Temple's inequality for hard-core bosons on a strip of three triangles

The bonds ⟨ij⟩ are 1–2, 1–3, 2–3, 2–4, 3–4, 3–5, 4–5. N bosons, at most one to a site, have H = Σ [V nᵢnⱼ − t(bᵢ†bⱼ + bⱼ†bᵢ)]. Enclose the lowest eigenvalue E₀ for
  (a) N = 3; t = 1; V = 2
  (b) N = 3; t = 2; V = 3
  (c) N = 3; t = 3 on 1–2, 2–4, 4–5 and 1 elsewhere; V = 1 on 2–4, −4 on 1–2, 4–5 and −2 elsewhere

Bounds on energies and overlaps are rounded outwards (lower ones down, upper ones up). Percentages come from the rounded numbers as printed.

(a) No off-diagonal element is positive, so by Perron–Frobenius some ground state is nonnegative and has every symmetry. Up to the site permutation (1 5)(2 4), the amplitudes (with their weights) are ψ₁ on 11100 (2), ψ₂ on 11010 (2), ψ₃ on 11001 (2), ψ₄ on 10110 (2), ψ₅ on 10101 (1), ψ₆ on 01110 (1). The weight w counts the configurations that share an amplitude. H is symmetric for the squared norm Σ wψ², and ⟨H⟩ = Σ wψ(Hψ)/Σ wψ². On the amplitudes, H acts as
  (Hψ)₁ = 6ψ₁ − ψ₂ − ψ₃ − ψ₄
  (Hψ)₂ = −ψ₁ + 4ψ₂ − ψ₃ − ψ₄ − ψ₆
  (Hψ)₃ = −ψ₁ − ψ₂ + ψ₃ − ψ₄ − ψ₅
  (Hψ)₄ = −ψ₁ − ψ₂ − ψ₃ + 4ψ₄ − ψ₅ − ψ₆
  (Hψ)₅ = −2ψ₃ − 2ψ₄ + 4ψ₅
  (Hψ)₆ = −2ψ₂ − 2ψ₄ + 6ψ₆

Delete row and column 3. What is left maps (2, 4, 5, 4, 4) to (3, 5, 6, 6, 6), so none of its levels is below the smallest entry-by-entry ratio of the second vector to the first (Barta). By interlacing, the second level of these equations is at least β = 6/5. Then ⟨(H − E₀)(H − β)⟩ ≥ 0 gives E₀ ≥ ⟨H⟩ − σ²/(β − ⟨H⟩), for a state of variance σ² with ⟨H⟩ < β (Temple), while E₀ ≤ ⟨H⟩.

ψ = (1, 2, 4, 2, 2, 1) has Hψ = (−2, 0, −3, −2, −4, −2), and
  ⟨ψ|ψ⟩ = 2 + 8 + 32 + 8 + 4 + 1 = 55
  ⟨ψ|Hψ⟩ = −4 − 24 − 8 − 8 − 2 = −46
  ⟨Hψ|Hψ⟩ = 8 + 18 + 8 + 16 + 4 = 54
So ⟨H⟩ = −46/55 ≤ −0.8363 and σ² = 54/55 − (46/55)² ≈ 0.2823. In terms of the three sums, Temple's bound is (β⟨ψ|Hψ⟩ − ⟨Hψ|Hψ⟩)/(β⟨ψ|ψ⟩ − ⟨ψ|Hψ⟩), so E₀ ≥ [(6/5)·(−46) − 54]/[(6/5)·55 + 46] = −0.975.

ψ = (4, 6, 14, 8, 9, 4) has Hψ = (−4, −6, −13, −5, −8, −4), and
  ⟨ψ|ψ⟩ = 32 + 72 + 392 + 128 + 81 + 16 = 721
  ⟨ψ|Hψ⟩ = −32 − 72 − 364 − 80 − 72 − 16 = −636
  ⟨Hψ|Hψ⟩ = 32 + 72 + 338 + 50 + 64 + 16 = 572
So ⟨H⟩ = −636/721 ≤ −0.8821 and σ² = 572/721 − (636/721)² ≈ 0.0152. Then E₀ ≥ [(6/5)·(−636) − 572]/[(6/5)·721 + 636] = −3338/3753 ≥ −0.8895. This state's squared overlap with the ground state is at least (β − ⟨H⟩)/(β − E₀) (Eckart), and so by the lower bound at least 0.996.

Hence −0.8895 ≤ E₀ ≤ −0.8821, a gap of 0.26% of the trial energy's depth below the best unsymmetrized configuration (at 2). Numerically (uncertified) E₀ ≈ −0.88483, so the lower bound has 63% of the slack.

(b) Now
  (Hψ)₁ = 9ψ₁ − 2ψ₂ − 2ψ₃ − 2ψ₄
  (Hψ)₂ = −2ψ₁ + 6ψ₂ − 2ψ₃ − 2ψ₄ − 2ψ₆
  (Hψ)₃ = −2ψ₁ − 2ψ₂ + ψ₃ − 2ψ₄ − 2ψ₅
  (Hψ)₄ = −2ψ₁ − 2ψ₂ − 2ψ₃ + 6ψ₄ − 2ψ₅ − 2ψ₆
  (Hψ)₅ = −4ψ₃ − 4ψ₄ + 6ψ₅
  (Hψ)₆ = −4ψ₂ − 4ψ₄ + 9ψ₆

Delete row and column 3. What is left maps (2, 4, 5, 4, 4) to (0, 2, 2, 4, 0), so β = 0.

ψ = (1, 2, 3, 2, 2, 1) has Hψ = (−5, −2, −11, −6, −8, −7), and
  ⟨ψ|ψ⟩ = 2 + 8 + 18 + 8 + 4 + 1 = 41
  ⟨ψ|Hψ⟩ = −10 − 8 − 66 − 24 − 16 − 7 = −131
  ⟨Hψ|Hψ⟩ = 50 + 8 + 242 + 72 + 64 + 49 = 485
So ⟨H⟩ = −131/41 ≤ −3.1951 and σ² = 485/41 − (131/41)² ≈ 1.6205. Then E₀ ≥ [−485]/[131] = −485/131 ≥ −3.7023.

ψ = (5, 7, 14, 9, 10, 5) has Hψ = (−15, −24, −48, −28, −32, −19), and
  ⟨ψ|ψ⟩ = 50 + 98 + 392 + 162 + 100 + 25 = 827
  ⟨ψ|Hψ⟩ = −150 − 336 − 1344 − 504 − 320 − 95 = −2749
  ⟨Hψ|Hψ⟩ = 450 + 1152 + 4608 + 1568 + 1024 + 361 = 9163
So ⟨H⟩ = −2749/827 ≤ −3.3240 and σ² = 9163/827 − (2749/827)² ≈ 0.0304. Then E₀ ≥ [−9163]/[2749] = −9163/2749 ≥ −3.3333. This state's squared overlap with the ground state is at least 0.997.

Hence −3.3333 ≤ E₀ ≤ −3.3240, a gap of 0.15% of the trial energy's depth below the best unsymmetrized configuration (at 3). Numerically E₀ ≈ −3.32676, so the lower bound has 70% of the slack.

(c) Now
  (Hψ)₁ = −8ψ₁ − ψ₂ − ψ₃ − 3ψ₄
  (Hψ)₂ = −ψ₁ − 3ψ₂ − 3ψ₃ − ψ₄ − ψ₆
  (Hψ)₃ = −ψ₁ − 3ψ₂ − 7ψ₃ − ψ₄ − ψ₅
  (Hψ)₄ = −3ψ₁ − ψ₂ − ψ₃ − 4ψ₄ − 3ψ₅ − 3ψ₆
  (Hψ)₅ = −2ψ₃ − 6ψ₄ − 4ψ₅
  (Hψ)₆ = −2ψ₂ − 6ψ₄ − 3ψ₆

Delete row and column 4. What is left maps (4, 3, 5, 2, 1) to (−40, −29, −50, −18, −9), so β = −10.

ψ = (4, 2, 3, 4, 3, 3) has Hψ = (−49, −26, −38, −51, −42, −37), and
  ⟨ψ|ψ⟩ = 32 + 8 + 18 + 32 + 9 + 9 = 108
  ⟨ψ|Hψ⟩ = −392 − 104 − 228 − 408 − 126 − 111 = −1369
  ⟨Hψ|Hψ⟩ = 4802 + 1352 + 2888 + 5202 + 1764 + 1369 = 17377
So ⟨H⟩ = −1369/108 ≤ −12.6759 and σ² = 17377/108 − (1369/108)² ≈ 0.2191. Then E₀ ≥ [−10·(−1369) − 17377]/[−10·108 + 1369] = −3687/289 ≥ −12.7578.

ψ = (11, 6, 9, 12, 10, 9) has Hψ = (−139, −77, −114, −153, −130, −111), and
  ⟨ψ|ψ⟩ = 242 + 72 + 162 + 288 + 100 + 81 = 945
  ⟨ψ|Hψ⟩ = −3058 − 924 − 2052 − 3672 − 1300 − 999 = −12005
  ⟨Hψ|Hψ⟩ = 38642 + 11858 + 25992 + 46818 + 16900 + 12321 = 152531
So ⟨H⟩ = −12005/945 = −343/27 ≤ −12.7037 and σ² = 152531/945 − (12005/945)² ≈ 0.0244. Then E₀ ≥ [−10·(−12005) − 152531]/[−10·945 + 12005] ≥ −12.7128. This state's squared overlap with the ground state is at least 0.996.

Hence −12.7128 ≤ E₀ ≤ −12.7037, a gap of 0.19% of the trial energy's depth below the best unsymmetrized configuration (at −8). Numerically E₀ ≈ −12.70627, so the lower bound has 72% of the slack.